Foreseeing from small pieces where a 2-RDM bound needs help: three Si–H σ bonds and one Si–Si σ bond of trisilane with its Si3–H11 bond stretched to 2.45 Å

Trisilane (H₈Si₃, SMILES [SiH3][SiH2][SiH3], with its heavy atoms numbered from the left), with its Si3–H11 bond stretched from 1.46 to 2.45 Å. Bond lengths in Å: Si2–Si3 2.31; Si3–H9, Si3–H10 1.47. We keep 8 electrons in 8 localized RHF/6-31G orbitals, and freeze the other 42. Filled in the mean field: 1 = σ(Si3–H9), 2 = σ(Si3–H10), 3 = σ(Si2–Si3), 4 = σ(Si3–H11). Empty: 5 = σ*(Si3–H11), 6 = σ*(Si2–Si3), 7 = σ*(Si3–H9), 8 = σ*(Si3–H10).

H = Σ h_pq E_pq + ½ Σ (pq|rs)(E_pq E_rs − δ_qr E_ps), where E_pq = a_p†a_q + b_p†b_q, and a and b annihilate up and down electrons. Our bounds are for this finite model, defined by these rounded integrals, with h_pq = h_qp, (pq|rs) = (qp|rs) = (rs|pq) and all others zero. Repulsion integrals under 15 were replaced by their mean field. All energies are in millihartree.
h11 = −2689, h22 = −2689, h33 = −2552, h44 = −2124, h55 = −2088, h66 = −1920, h77 = −2080, h88 = −2080, h12 = −75, h13 = −99, h14 = −33, h15 = −42, h16 = 53, h17 = −149, h18 = −67, h23 = −99, h24 = −33, h25 = −42, h26 = 53, h27 = −67, h28 = −149, h34 = −51, h35 = −44, h36 = 308, h37 = −71, h38 = −71, h45 = −314, h46 = 49, h47 = −60, h48 = −60, h56 = −4, h57 = 9, h58 = 9, h67 = 13, h68 = 13, h78 = −33
(11|11) = 562, (11|22) = 277, (11|33) = 270, (11|44) = 227, (11|55) = 269, (11|66) = 260, (11|77) = 498, (11|88) = 297, (22|22) = 562, (22|33) = 270, (22|44) = 227, (22|55) = 269, (22|66) = 260, (22|77) = 297, (22|88) = 498, (33|33) = 468, (33|44) = 222, (33|55) = 261, (33|66) = 380, (33|77) = 286, (33|88) = 286, (44|44) = 410, (44|55) = 385, (44|66) = 213, (44|77) = 239, (44|88) = 239, (55|55) = 396, (55|66) = 245, (55|77) = 277, (55|88) = 277, (66|66) = 345, (66|77) = 270, (66|88) = 270, (77|77) = 481, (77|88) = 309, (88|88) = 481
(15|15) = 16, (17|17) = 125, (18|18) = 18, (25|25) = 16, (27|27) = 18, (28|28) = 125, (35|35) = 17, (36|36) = 78, (37|37) = 18, (38|38) = 18, (45|45) = 127, (57|57) = 17, (58|58) = 17, (67|67) = 15, (68|68) = 15, (78|78) = 19
(11|13) = 16, (11|17) = −87, (11|27) = 34, (11|28) = 45, (11|36) = −57, (11|37) = 36, (11|45) = 65, (11|47) = 30, (11|56) = 18, (11|58) = −15, (11|67) = −19, (11|68) = 20, (11|78) = 22, (22|17) = 45, (22|18) = 34, (22|23) = 16, (22|28) = −87, (22|36) = −57, (22|38) = 36, (22|45) = 65, (22|48) = 30, (22|56) = 18, (22|57) = −15, (22|67) = 20, (22|68) = −19, (22|78) = 22, (33|16) = −26, (33|17) = 43, (33|26) = −26, (33|28) = 43, (33|45) = 63, (33|46) = −25, (33|57) = −17, (33|58) = −17, (33|78) = −20, (44|15) = 21, (44|17) = 30, (44|25) = 21, (44|28) = 30, (44|34) = 17, (44|35) = 22, (44|36) = −39, (44|45) = −71, (44|56) = −16, (44|57) = 16, (44|58) = 16, (55|15) = 15, (55|17) = 38, (55|25) = 15, (55|28) = 38, (55|36) = −52, (55|45) = −43, (66|16) = −16, (66|17) = 36, (66|26) = −16, (66|28) = 36, (66|45) = 54, (66|46) = −17, (77|17) = −79, (77|27) = 23, (77|28) = 44, (77|36) = −60, (77|37) = 23, (77|45) = 65, (77|47) = 23, (88|17) = 44, (88|18) = 23, (88|28) = −79, (88|36) = −60, (88|38) = 23, (88|45) = 65, (88|48) = 23
(36|45) = −19

We want to raise a lower bound on the energy E of the lowest singlet. In a large molecule, trying every condition would be too slow. Can small pieces of it, as in the method of increments, tell us which to add? The variational 2-RDM (two-electron reduced density matrix) lower bound, or bootstrap, is a semidefinite program. Its unknowns are the one- and two-body moments (expectation values), and it minimizes ⟨H⟩ under conditions that the true state meets. The moments that it finds, the minimizer, need not be those of any state. They can be taken real, and averaged over spin rotations. We start with the sum rules ⟨N⟩ = 8, ⟨E_pq N⟩ = 8⟨E_pq⟩ and ⟨S²⟩ = 0, and with ⟨O†O⟩ ≥ 0 for every O that removes two electrons (the P condition), adds two (Q) or moves one (G). At each step we try several further conditions, and keep the cheapest that gains at least three quarters as much as the best.

For orbital 1, say, α1 = a1†a1, β1 = b1†b1, α1′ = 1 − α1, n1 = E11, and m1 = 2 − n1. A configuration lists the number of electrons in each orbital. The upper bound comes from a truncated configuration-interaction (CI) trial state, here CI with at most two singly occupied orbitals, at −12203.264. Its main configurations, with their weights rounded down, are 22220000 89.1%, 22202000 7.4%, 02220020 0.90%, 20220002 0.90%, 22020200 0.54%, 22201100 0.19%. We build several such states with the help of full CI, which is affordable here, and pick one with a small error. Full CI also guides the search, by showing how much is left to gain. Numbers are computed in floating point unless they are called proved. Proved bounds are rounded outwards. Unproved energies and gains can be off by 1 in their last digit, as we round them so that they add up. Working uses the printed numbers, an expectation value given without working uses the unrounded moments, and a 0 may be a small number rounded.

We group each empty orbital with the filled one with which it has the largest exchange integral (pq|pq), which gives {1,7}, {2,8}, {3,6} and {4,5}. A piece is a few of these groups, with the other orbitals frozen at their mean-field occupations. P, Q and G are exact for two electrons or two holes, so the error starts with pairs of groups. We compare them with the lowest singlet of each such piece that has two to four empty orbitals.
piece | filled orbitals | largest integral that excites both | gap
{1,2,7,8} | σ(Si3–H9) and σ(Si3–H10) | none | 0.220
{1,3,6,7} | σ(Si3–H9) and σ(Si2–Si3) | none | 0.126
{1,4,5,7} | σ(Si3–H9) and σ(Si3–H11) | none | 0.344
{2,3,6,8} | σ(Si3–H10) and σ(Si2–Si3) | none | 0.126
{2,4,5,8} | σ(Si3–H10) and σ(Si3–H11) | none | 0.344
{3,4,5,6} | σ(Si2–Si3) and σ(Si3–H11) | (36|45) = −19 | 0.614
If these errors simply added, the whole bound's would be 1.774.

Step 1. P, Q and G give −12209.949, which leaves a gap of 6.685. We show a few of the moments, rounded, in units of 10⁻⁴. We mostly pick ones that differ a lot from the trial state's, or that a test below depends on.
moment | meaning | trial state | minimizer
m3n5 | holes in σ(Si2–Si3) times electrons in σ*(Si3–H11) | 48 | 227
m3n6 | holes in σ(Si2–Si3) times electrons in σ*(Si2–Si3) | 244 | 392
m4n7 | holes in σ(Si3–H11) times electrons in σ*(Si3–H9) | 51 | 334
n5n7 | electrons in σ*(Si3–H11) times electrons in σ*(Si3–H9) | 41 | 323
n5n8 | electrons in σ*(Si3–H11) times electrons in σ*(Si3–H10) | 41 | 323
E71² | a pair from σ(Si3–H9) to σ*(Si3–H9) | −1989 | −2176
E63E54 | electrons from σ(Si2–Si3) to σ*(Si2–Si3) and from σ(Si3–H11) to σ*(Si3–H11) | −5 | 733
Against the trial state, the minimizer changes the terms of H that move no electrons by +12.69. Among the others, it saves most on moving two electrons from σ(Si2–Si3) and σ(Si3–H11) to σ*(Si3–H11) and σ*(Si2–Si3) (−2.81), then a pair from σ(Si3–H9) to σ*(Si3–H9) (−2.34), then a pair from σ(Si3–H10) to σ*(Si3–H10) (−2.34).
With K = n5 + n6 + n7 + n8 electrons excited, ⟨K(K − 1)⟩/⟨K⟩ would be 1 for double excitations alone. It is 1.08 in the trial state and 2.15 in the minimizer, whose excitations come in larger bunches.

To find the numbered tests, we scan thousands of simple inequalities at the minimizer, and pick a few that it breaks, favouring short ones with a large estimated gain.

Erdahl's T1 condition is ⟨O†O + OO†⟩ ≥ 0 for any sum O of products of three annihilators. The three-body terms cancel.
(1) This tests the amplitude for moving two electrons from σ(Si2–Si3) and σ*(Si3–H11) to σ(Si3–H11) and σ*(Si2–Si3) with the T1 operators u = b3a5a6 and v = a4a6b6, writing (u,v) for ⟨u†v + vu†⟩.
(u,u) = ⟨β3α5α6 + β3′α5′α6′⟩ = ⟨β3′ − β3′α5 − β3′α6 + α5α6⟩ = 112 − 57 − 97 + 35 = −7, which is already impossible
(v,v) = ⟨α4α6β6 + α4′α6′β6′⟩ = ⟨α4′ − α4′α6 − α4′β6 + α6β6⟩ = 851 − 57 − 51 + 94 = 837
(u,v) = ⟨a4†b6†b3a5⟩ = −94
For O = 9u + v, (O,O) = 81(−7) + 837 + 18(−94) = −1422, which is impossible. The trial state gives 1139.

T2 is like T1, but for products of a creator followed by two annihilators. Braces limit O to some orbitals. Doublet or quartet limits O to that spin.
A condition's cost is its number of Lagrange multipliers: one for an equation or inequality, and r(r + 1)/2 for each spin block with r rows, which makes 6304 for P, Q and G. Its gain is the rise in the bound when we add it and solve again. Its gain in its piece is defined in the same way, for the piece made of its own orbitals, with the conditions kept so far that lie there.
condition | cost | gain in its piece | gain
T1 on {1,2,7,8} | 220 | 0.219 | 0.198
T1 on {1,4,5,7} | 220 | 0.337 | 0.235
T1 on {3,4,5,6} | 220 | 0.558 | 0.414
quartet T2 on {1,3,6,7} | 300 | 0.124 | 0.160
quartet T2 on {2,3,6,8} | 300 | 0.124 | 0.160
quartet T2 on {2,4,5,8} | 300 | 0.337 | 0.235
We keep T1 on {3,4,5,6}, and the gap falls to 6.271.

Step 2.
moment | meaning | trial state | minimizer
m1n5 | holes in σ(Si3–H9) times electrons in σ*(Si3–H11) | 43 | 335
m2n5 | holes in σ(Si3–H10) times electrons in σ*(Si3–H11) | 43 | 335
m4n5 | holes in σ(Si3–H11) times electrons in σ*(Si3–H11) | 3178 | 3282
m4n8 | holes in σ(Si3–H11) times electrons in σ*(Si3–H10) | 51 | 327
E63E54 | electrons from σ(Si2–Si3) to σ*(Si2–Si3) and from σ(Si3–H11) to σ*(Si3–H11) | −5 | 623
⟨K(K − 1)⟩/⟨K⟩ is 2.09, against 1.08 in the trial state.

The negative eigenvalues of the whole T1 matrix, over spin orbitals, add up to −3585 in those units, with most weight on products of the orbitals 457 (4%), 458 (4%), 145 (3%) and 245 (3%). Those of T2 add up to −17573, led by 7†16 (2%), 8†26 (2%), 5†47 (2%) and 5†48 (2%).

(2) This tests the amplitude for moving an electron from σ*(Si3–H11) to σ*(Si2–Si3) with the T1 operators u = a4a5a8, v = a4a6a8 and w = a4a7a8.
(u,u) = ⟨α4α5α8 + α4′α5′α8′⟩ = ⟨α4′ − α4′α5 − α4′α8 + α5α8⟩ = 852 − 824 − 83 + 77 = 22
(v,v) = ⟨α4α6α8 + α4′α6′α8′⟩ = ⟨α4′ − α4′α6 − α4′α8 + α6α8⟩ = 852 − 45 − 83 + 52 = 776
(w,w) = ⟨α4α7α8 + α4′α7′α8′⟩ = ⟨α4′ − α4′α7 − α4′α8 + α7α8⟩ = 852 − 83 − 83 + 54 = 740
(u,v) = ⟨−a6†a5α4′ + a6†a5α8⟩ = −(−100) + 34 = 134
(u,w) = ⟨−a7†a5α4′ + a7†a5α8⟩ = −66 + (−26) = −92
(v,w) = ⟨−a7†a6α4′ + a7†a6α8⟩ = −(−13) + 19 = 32
For O = 7u − v + w, (O,O) = 49(22) + 776 + 740 − 14(134) + 14(−92) − 2(32) = −634, which is impossible. The trial state gives 312.

We can ask that a few orbitals have a positive reduced density matrix, with only the electron numbers and spins that the other orbitals can complete. Its higher moments are new unknowns, shared with any other condition on those orbitals.
condition | cost | gain in its piece | gain
T1 on {1,3,6,7} | 220 | 0.124 | 0.154
T1 on {1,4,5,7} | 220 | 0.337 | 0.214
T1 on {2,4,5,8} | 220 | 0.337 | 0.214
quartet T2 on {1,2,7,8} | 300 | 0.219 | 0.249
density matrix of {1,4,5,7} | 945 | 0.344 | 0.547
density matrix of {2,3,6,8} | 945 | 0.126 | 0.780
T1 on {1,3,4,5,6,7} | 2695 | 1.732 | 1.055
We keep T1 on {1,3,4,5,6,7}, and the gap falls to 5.216.

Step 3.
moment | meaning | trial state | minimizer
m2m4 | holes in σ(Si3–H10) times holes in σ(Si3–H11) | 36 | 349
m2n5 | holes in σ(Si3–H10) times electrons in σ*(Si3–H11) | 43 | 363
m2n6 | holes in σ(Si3–H10) times electrons in σ*(Si2–Si3) | 5 | 199
m3n6 | holes in σ(Si2–Si3) times electrons in σ*(Si2–Si3) | 244 | 330
E82² | a pair from σ(Si3–H10) to σ*(Si3–H10) | −1989 | −2164
⟨K(K − 1)⟩/⟨K⟩ is 1.89, against 1.08 in the trial state.

(3) This tests the amplitude for moving an electron from σ*(Si3–H11) to σ*(Si2–Si3) with the T1 operators u = b2a3a6, v = a3a6b6 and w = b2a3a5.
(u,u) = ⟨β2α3α6 + β2′α3′α6′⟩ = ⟨α6 + β2′α3′ − β2′α6 − α3′α6⟩ = 104 + 46 − 50 − 84 = 16
(v,v) = ⟨α3α6β6 + α3′α6′β6′⟩ = ⟨α3′ − α3′α6 − α3′β6 + α6β6⟩ = 98 − 84 − 81 + 81 = 14
(w,w) = ⟨β2α3α5 + β2′α3′α5′⟩ = ⟨α5 + β2′α3′ − β2′α5 − α3′α5⟩ = 842 + 46 − 90 − 30 = 768
(u,v) = ⟨−b6†b2α3′ + b6†b2α6⟩ = −(−10) + 4 = 14
(u,w) = ⟨a6†a5 − a6†a5β2′ − a6†a5α3′⟩ = −103 − 36 − (−1) = −138
(v,w) = ⟨a6†b6†b2a5⟩ = −24
For O = 7u − 3v + w, (O,O) = 49(16) + 9(14) + 768 − 42(14) + 14(−138) − 6(−24) = −698, which is impossible. The trial state gives 258.

T2′ extends T2 by letting each of its two squares add its own single annihilators, on any of the same orbitals, to O.
From here on, if no candidate gains much, we also try T2′ on one or two pieces of three groups, which we pick by an estimate on the whole molecule.
condition | cost | gain in its piece | gain
quartet T2 on {1,2,7,8} | 300 | 0.219 | 0.229
quartet T2 on {1,3,6,7} | 300 | 0.124 | 0.001
density matrix of {2,3,6,8} | 945 | 0.126 | 0.760
density matrix of {3,4,5,6} | 945 | 0.055 | 0.162
T2′ on {1,4,5,7} | 2928 | 0.344 | 0.042
T2′ on {2,4,5,8} | 2928 | 0.344 | 0.541
quartet T2 on {1,2,3,6,7,8} | 4095 | 1.422 | 0.855
quartet T2 on {1,3,4,5,6,7} | 4095 | 0.079 | 0.186
We keep the density matrix of {2,3,6,8}, and the gap falls to 4.456.

Step 4.
moment | meaning | trial state | minimizer
m2m4 | holes in σ(Si3–H10) times holes in σ(Si3–H11) | 36 | 384
m2n5 | holes in σ(Si3–H10) times electrons in σ*(Si3–H11) | 43 | 399
E82² | a pair from σ(Si3–H10) to σ*(Si3–H10) | −1989 | −2151
E84² | a pair from σ(Si3–H11) to σ*(Si3–H10) | 15 | 157
E53E64 | electrons from σ(Si2–Si3) to σ*(Si3–H11) and from σ(Si3–H11) to σ*(Si2–Si3) | 2 | −590
Against the trial state, the minimizer changes the terms of H that move no electrons by +9.01. Among the others, it saves most on moving two electrons from σ(Si2–Si3) and σ(Si3–H11) to σ*(Si3–H11) and σ*(Si2–Si3) (−2.24), then a pair from σ(Si3–H10) to σ*(Si3–H10) (−2.03), then a pair from σ(Si3–H9) to σ*(Si3–H9) (−1.52).
⟨K(K − 1)⟩/⟨K⟩ is 1.81, against 1.08 in the trial state.

The negative eigenvalues of T1 add up to −2230, led by 458 (6%), 255 (5%), 128 (4%) and 448 (4%). Those of T2 add up to −11106, led by 4†25 (4%), 5†48 (4%), 7†18 (2%) and 2†45 (2%).

(4) This tests the amplitude for moving a pair from σ(Si3–H11) to σ*(Si3–H11) with the T1 operators u = a2a5b5, v = a2a8b8 and w = a2a4b4.
(u,u) = ⟨α2α5β5 + α2′α5′β5′⟩ = ⟨α2′ − α2′α5 − α2′β5 + α5β5⟩ = 136 − 100 − 99 + 807 = 744
(v,v) = ⟨α2α8β8 + α2′α8′β8′⟩ = ⟨α2′ − α2′α8 − α2′β8 + α8β8⟩ = 136 − 126 − 126 + 128 = 12
(w,w) = ⟨α2α4β4 + α2′α4′β4′⟩ = ⟨1 − α2′ − α4′ − β4′ + α2′α4′ + α2′β4′ + α4′β4′⟩ = 10000 − 136 − 846 − 846 + 94 + 98 + 818 = 9182
(u,v) = ⟨a8†b8†b5a5⟩ = 7
(u,w) = ⟨a5†b5†b4a4⟩ = −2663
(v,w) = ⟨a8†b8†b4a4⟩ = 79
For O = 10u − 6v + 3w, (O,O) = 100(744) + 36(12) + 9(9182) − 120(7) + 60(−2663) − 36(79) = −5994, which is impossible. The trial state gives 8515.

condition | cost | gain in its piece | gain
T1 on {1,3,6,7} | 220 | 0.124 | 0.000
quartet T2 on {3,4,5,6} | 300 | 0.000 | 0.031
density matrix of {1,2,7,8} | 945 | 0.220 | 0.838
density matrix of {2,4,5,8} | 945 | 0.344 | 0.688
T1 on {1,2,3,6,7,8} | 2695 | 1.104 | 0.557
T2′ on {1,4,5,7} | 2928 | 0.344 | 0.042
T2′ on {2,3,6,8} | 2928 | 0.000 | 0.000
quartet T2 on {1,2,3,6,7,8} | 4095 | 1.097 | 0.528
quartet T2 on {1,3,4,5,6,7} | 4095 | 0.079 | 0.158
quartet T2 on {2,3,4,5,6,8} | 4095 | 1.047 | 0.669
We keep the density matrix of {1,2,7,8}, and the gap falls to 3.618.

Step 5.
moment | meaning | trial state | minimizer
m2m4 | holes in σ(Si3–H10) times holes in σ(Si3–H11) | 36 | 383
m2n5 | holes in σ(Si3–H10) times electrons in σ*(Si3–H11) | 43 | 394
n5n8 | electrons in σ*(Si3–H11) times electrons in σ*(Si3–H10) | 41 | 387
E82² | a pair from σ(Si3–H10) to σ*(Si3–H10) | −1989 | −2108
E63E54 | electrons from σ(Si2–Si3) to σ*(Si2–Si3) and from σ(Si3–H11) to σ*(Si3–H11) | −5 | 573
⟨K(K − 1)⟩/⟨K⟩ is 1.65, against 1.08 in the trial state.

condition | cost | gain in its piece | gain
T1 on {1,4,5,7} | 220 | 0.337 | 0.000
T1 on {2,3,6,8} | 220 | 0.000 | 0.000
density matrix of {2,4,5,8} | 945 | 0.344 | 0.771
density matrix of {3,4,5,6} | 945 | 0.055 | 0.122
T1 on {2,3,4,5,6,8} | 2695 | 1.087 | 0.647
T2′ on {1,2,7,8} | 2928 | 0.000 | 0.000
T2′ on {1,3,6,7} | 2928 | 0.126 | 0.075
quartet T2 on {1,2,3,6,7,8} | 4095 | 0.525 | 0.072
quartet T2 on {1,3,4,5,6,7} | 4095 | 0.079 | 0.147
T2′ on {1,2,4,5,7,8} | 30201 | 1.219 | 1.047
The last addition has cut the gain of quartet T2 on {1,2,3,6,7,8} from 0.528 to 0.072. We keep T2′ on {1,2,4,5,7,8}, and the gap falls to 2.571.

Step 6.
moment | meaning | trial state | minimizer
m1m3 | holes in σ(Si3–H9) times holes in σ(Si2–Si3) | 5 | 124
m1n6 | holes in σ(Si3–H9) times electrons in σ*(Si2–Si3) | 5 | 122
n6n7 | electrons in σ*(Si2–Si3) times electrons in σ*(Si3–H9) | 3 | 114
E65 | an electron from σ*(Si3–H11) to σ*(Si2–Si3) | −190 | −216
E53E64 | electrons from σ(Si2–Si3) to σ*(Si3–H11) and from σ(Si3–H11) to σ*(Si2–Si3) | 2 | −572
⟨K(K − 1)⟩/⟨K⟩ is 1.37, against 1.08 in the trial state.

The negative eigenvalues of T1 add up to −755, led by 238 (6%), 367 (6%), 236 (5%) and 167 (5%). Those of T2 add up to −3437, led by 4†36 (2%), 3†34 (2%), 7†17 (2%) and 3†45 (2%).

condition | cost | gain in its piece | gain
T1 on {1,2,7,8} | 220 | 0.000 | 0.000
T1 on {1,3,6,7} | 220 | 0.124 | 0.000
T1 on {2,4,5,8} | 220 | 0.337 | 0.000
quartet T2 on {2,3,6,8} | 300 | 0.000 | 0.000
density matrix of {2,4,5,8} | 945 | 0.344 | 0.062
density matrix of {3,4,5,6} | 945 | 0.055 | 0.144
T1 on {2,3,4,5,6,8} | 2695 | 1.087 | 0.153
T2′ on {1,4,5,7} | 2928 | 0.344 | 0.000
quartet T2 on {1,3,4,5,6,7} | 4095 | 0.079 | 0.108
T2′ on {1,2,3,6,7,8} | 30201 | 0.656 | 0.281
T2′ on {1,3,4,5,6,7} | 30201 | 0.314 | 0.551
T2′ on {2,3,4,5,6,8} | 30201 | 1.327 | 0.409
We keep T2′ on {1,3,4,5,6,7}, and the gap falls to 2.020.

At four of the six steps, a condition with the largest gain in its piece also gained most in the whole. These six additions cost 65207. Leaving out each addition in turn would lose 0.000, 0.000, 0.833, 0.022, 0.956 and 0.551. So T1 on {1,3,4,5,6,7}, for one, could now be dropped. For comparison, P, Q and G would leave 1.835 with all of T1 at a cost of 15792, or 0.756 with all of T2′ at a cost of 164856.

For the conditions that we kept, the Lagrange multipliers write H as a constant plus terms with nonnegative expectation values (a sum-of-squares certificate, too long to print). Rounding them and the trial state, checking in exact arithmetic and rounding the result outwards proves −12205.285 ≤ E ≤ −12203.264.
Evaluating the certificate in the trial state shows where the remaining gap is, rounded so as to add up: 0.062 in P, 0.129 in Q, 0.577 in G, 0.006 in T1 on {1,3,4,5,6,7}, 0.156 in the density matrix of {2,3,6,8}, 0.028 in the density matrix of {1,2,7,8}, 0.311 in T2′ on {1,2,4,5,7,8} and 0.751 in T2′ on {1,3,4,5,6,7}. The other condition has under 0.001. Full CI gives −12203.941, so 0.677 of the gap is the trial state's own error.